A two-dimensional donor with mass ratio 0.25, odd in z: finding a lower bound with a short, complete proof

An electron moves in the xz plane at distance r from a charge 1 fixed at the origin, and at distance ρ from the z axis. Its mass is 0.25 along z and 1 across, so throughout, the z terms of ∇² and of products of gradients are divided by 0.25. E is the lowest level that is odd in z. In the crystal's effective atomic units
  H = −∇²/2 + V, with V = −1/r.
A large variational calculation gives a computed E, which guides the searches but is not used in the proofs. The task is to prove a lower bound without a basis set, and to find an upper bound.

The configurations are 0 ≤ ρ ≤ r. The lowest state is unique and has no nodes beyond those that its symmetry forces, so it is χ times a function of r and ρ², where χ = z. As ∇²χ = 0, ∇²(χf) = χΔf, where Δf = ∇²f + 2∇χ·∇f/χ. Then, off the axis,
  |∇r|² = 4 − 3ρ²/r², |∇ρ|² = 1, ∇r·∇ρ = ρ/r, Δr = 9/r + 3ρ²/r³, Δρ = 0.

The local energy of φ = χ exp(−S) is
  W = Hφ/φ = V + ΔS/2 − |∇S|²/2.
For any state ψ of this form, integration by parts gives ⟨ψ|H − W|ψ⟩ = ∫|∇ψ − ψ∇φ/φ|²/2 ≥ 0, so E ≥ inf W (Barta's inequality). Here S must be finite inside the region. It may have cusps, but no kink across a line, which would add a delta function to W. To be checked by hand, the proof must be short, so allow at most 20 terms in the numerator of W minus a constant, as one fraction in r and ρ. Limits are for ε → 0⁺. Proved bounds are rounded outwards, the window comes from the printed bounds, and its percentage is rounded up.

A beam search adds simple terms to S one at a time, within that limit, with constants sized from the variational calculation. At each step it keeps up to three forms of S, judged by their gap to the computed E and the length of the numerator, and in all it tries about 40. The steps below retrace the winning form, and show in hindsight that all but the last fall short of the final bound. Each new term is compared with others that are picked afterwards, from those that do clearly worse, or from the best few of those that are too long for the search.

Start with S = αr, for which
  W = (9α − 2)/(2r) + 3αρ²/(2r³) − 2α² + 3α²ρ²/(2r²).
A search over simple configurations finds one that bounds inf W from above.
  At r = 5, ρ = 0 (along the axis), W is W₁ = −2α² + 9α/10 − 1/5.
So inf W ≤ W₁ = −79/800 − (40α − 9)²/800. Whatever the coefficients, that is at most −0.098.

Some candidates for a term βf, with all the coefficients optimized (computed):
  f | terms in the numerator | best β | inf W
  r²/(50 + r²) | 20 | no gain (meaning under about 1% of what is left to gain)
  ρ²/(5 + r)² | 22 | no gain
  ρ²/r | 7 | 0.045 | −0.0900
  ρ²/(20 + ρ²) | 20 | no gain
The winning form has f = ρ²/r, for which Δf = 2/r − 5ρ²/r³ − 9ρ⁴/r⁵, so that S = αr + βρ²/r and
  W = (9α + 2β − 2)/(2r) + (3α − 5β)ρ²/(2r³) − 9βρ⁴/(2r⁵) − 2β²ρ²/r² − 2(α − βρ²/r²)² + 3ρ²(α − βρ²/r²)²/(2r²) − 2βρ²(α − βρ²/r²)/r².
A search over simple configurations finds a few that bound inf W from above.
  At r = ε, ρ = ε (at the origin, perpendicular to the axis), εW tends to C₁ = 6α − 6β − 1, which must not be negative.
  At r = ε, ρ = 0 (at the origin, along the axis), εW tends to C₂ = 9α/2 + β − 1, which must not be negative.
  At r = 1/ε + 5, ρ = 5 (far away, along the axis), W tends to W₁ = −2α².
So inf W ≤ W₁ + C₁/34 + 3C₂/17 = −2α² + 33α/34 − 7/34 = −815/9248 − (136α − 33)²/9248. Whatever the coefficients, that is at most −0.088.

Some candidates for a term γf, with all the coefficients optimized (computed):
  f | terms in the numerator | best γ | inf W
  ρ⁶/r⁵ | 13 | −0.0079 | −0.0873
  rρ²/(50 + r²) | 35 | no gain
  ρ⁴/r² | 12 | no gain
  r² | 12 | no gain
  ρ⁴/r³ | 10 | −0.013 | −0.0861
The winning form has f = ρ⁴/r³, for which Δf = 12ρ²/r³ − 3ρ⁴/r⁵ − 45ρ⁶/r⁷, so that S = αr + βρ²/r + γρ⁴/r³.
The optimum has α ≈ 0.207, β ≈ 0.0665 and γ ≈ −0.0127. To leave room to round the coefficients, aim for E ≥ −0.087.

Round the coefficients to fractions one at a time, optimizing the rest again. Repeat with larger denominators, and keep the shortest proof found. With S = 26r/125 + 17ρ²/(250r) − 3ρ⁴/(250r³),
  ∂S/∂r = 26/125 − 17ρ²/(250r²) + 9ρ⁴/(250r⁴)
  ∂S/∂ρ = 17ρ/(125r) − 6ρ³/(125r³)
  ΔS = 251/(125r) + 7ρ²/(50r³) − 72ρ⁴/(125r⁵) + 27ρ⁶/(50r⁷)
Multiply W + 0.087 by D = 125000r¹⁰, which is positive, one part at a time:
  D(V + 0.087) = 10875r¹⁰ − 125000r⁹
  DΔS/2 = 125500r⁹ + 8750r⁷ρ² − 36000r⁵ρ⁴ + 33750r³ρ⁶
  D|∇S|²/2 = (4r² − 3ρ²)(52r⁴ − 17r²ρ² + 9ρ⁴)² + 4r²ρ²(17r² − 6ρ²)(52r⁴ − 17r²ρ² + 9ρ⁴) + 4r⁴ρ²(17r² − 6ρ²)²
    = 10816r¹⁰ − 10492r⁸ρ² + 6984r⁶ρ⁴ − 3735r⁴ρ⁶ + 1026r²ρ⁸ − 243ρ¹⁰
  N = D(W + 0.087) = 500r⁹ + 8750r⁷ρ² − 36000r⁵ρ⁴ + 33750r³ρ⁶ + 59r¹⁰ + 10492r⁸ρ² − 6984r⁶ρ⁴ + 3735r⁴ρ⁶ − 1026r²ρ⁸ + 243ρ¹⁰
Put ρ = rv, with r ≥ 0 and 0 ≤ v ≤ 1. Then
  N = 500r⁹ + 59r¹⁰ + 8750r⁹v² + 10492r¹⁰v² − 36000r⁹v⁴ − 6984r¹⁰v⁴ + 33750r⁹v⁶ + 3735r¹⁰v⁶ − 1026r¹⁰v⁸ + 243r¹⁰v¹⁰
Rounding each coefficient down gives N ≥ Q, where
  Q = r⁹Q₁
  Q₁ = 500 + 59r + 8750v² + 10400rv² − 36000v⁴ − 6990rv⁴ + 33700v⁶ + 3730rv⁶ − 1030rv⁸ + 243rv¹⁰
    = 2(5 − 9v²)²(9 + 208v²) + 2(1 − v²)(24 + 9v² + 3495rv² + 515rv⁶) + 2 + 59r + 3410rv² + 4v⁶ + 2700rv⁶ + 243rv¹⁰
In the final forms, every term is a product of squares and of factors that are nonnegative in the allowed ranges, so W ≥ −0.087 everywhere, and E ≥ −0.087.

For an upper bound, try ψ = χP exp(−S), with S = αr and P a polynomial. With the parameters optimized (computed), a constant polynomial gives −0.0684. Add up to three more terms, one at a time, for as long as each closes at least 5% of the gap to the computed E and leaves the working short.
For the first of them, eight candidates are tried. The best, and a few of those that do clearly worse, would give:
  r² − ρ²: −0.0728
  ρ²: −0.0715
  rρ²: −0.0697
Keep r² − ρ².
The other seven are tried for the next term, and are listed in the same way:
  r³: −0.07309
  r²: −0.07306
  ρ⁴: −0.07282
  ρ²: −0.07306
Keep r³.
The other six are tried for the next term, and are listed in the same way:
  ρ⁴: −0.0731
  r⁴: −0.0734
  rρ²: −0.0731
  r: −0.0731
  r²: −0.0732
Keep r⁴.

Take S = 2r/7 and P = 51000 + 846(r² − ρ²) − 37r³ + r⁴. By the variational principle E ≤ ⟨WP² + |∇P|²/2⟩/⟨P²⟩, where ⟨X⟩ is the mean of X with weight |χ|² exp(−2S). Here
  W = V + ΔS/2 − |∇S|²/2 = 2/(7r) + 3ρ²/(7r³) − 8/49 + 6ρ²/(49r²)
  P² = 2601000000 + 86292000r² − 86292000ρ² − 3774000r³ + 817716r⁴ − 1431432r²ρ² + 715716ρ⁴ − 62604r⁵ + 62604r³ρ² + 3061r⁶ − 1692r⁴ρ² − 74r⁷ + r⁸
  |∇P|²/2 = 5725728r² − 5725728ρ² − 751248r³ + 751248rρ² + 51714r⁴ − 91107r²ρ²/2 − 1776r⁵ + 1332r³ρ² + 32r⁶ − 24r⁴ρ²
Averaged over directions with weight |χ|², ρ² → r²/4, ρ⁴ → r⁴/8 and ρ⁶ → 5r⁶/64. The radial integral has the weight r³, with r from 0 to ∞. Every integrand is then a polynomial times an exponential, and ∫rⁿ exp(−kr) = n!/kⁿ⁺¹.
With the exact means, ⟨P²⟩ ≈ 6205000000 and ⟨WP² + |∇P|²/2⟩ ≈ −455200000, which proves E ≤ −0.0733.

Together, −0.087 ≤ E ≤ −0.0733, a window of 0.0137. The continuum for this symmetry starts at 0, so the state is bound, and the window is at most 19% of its binding energy.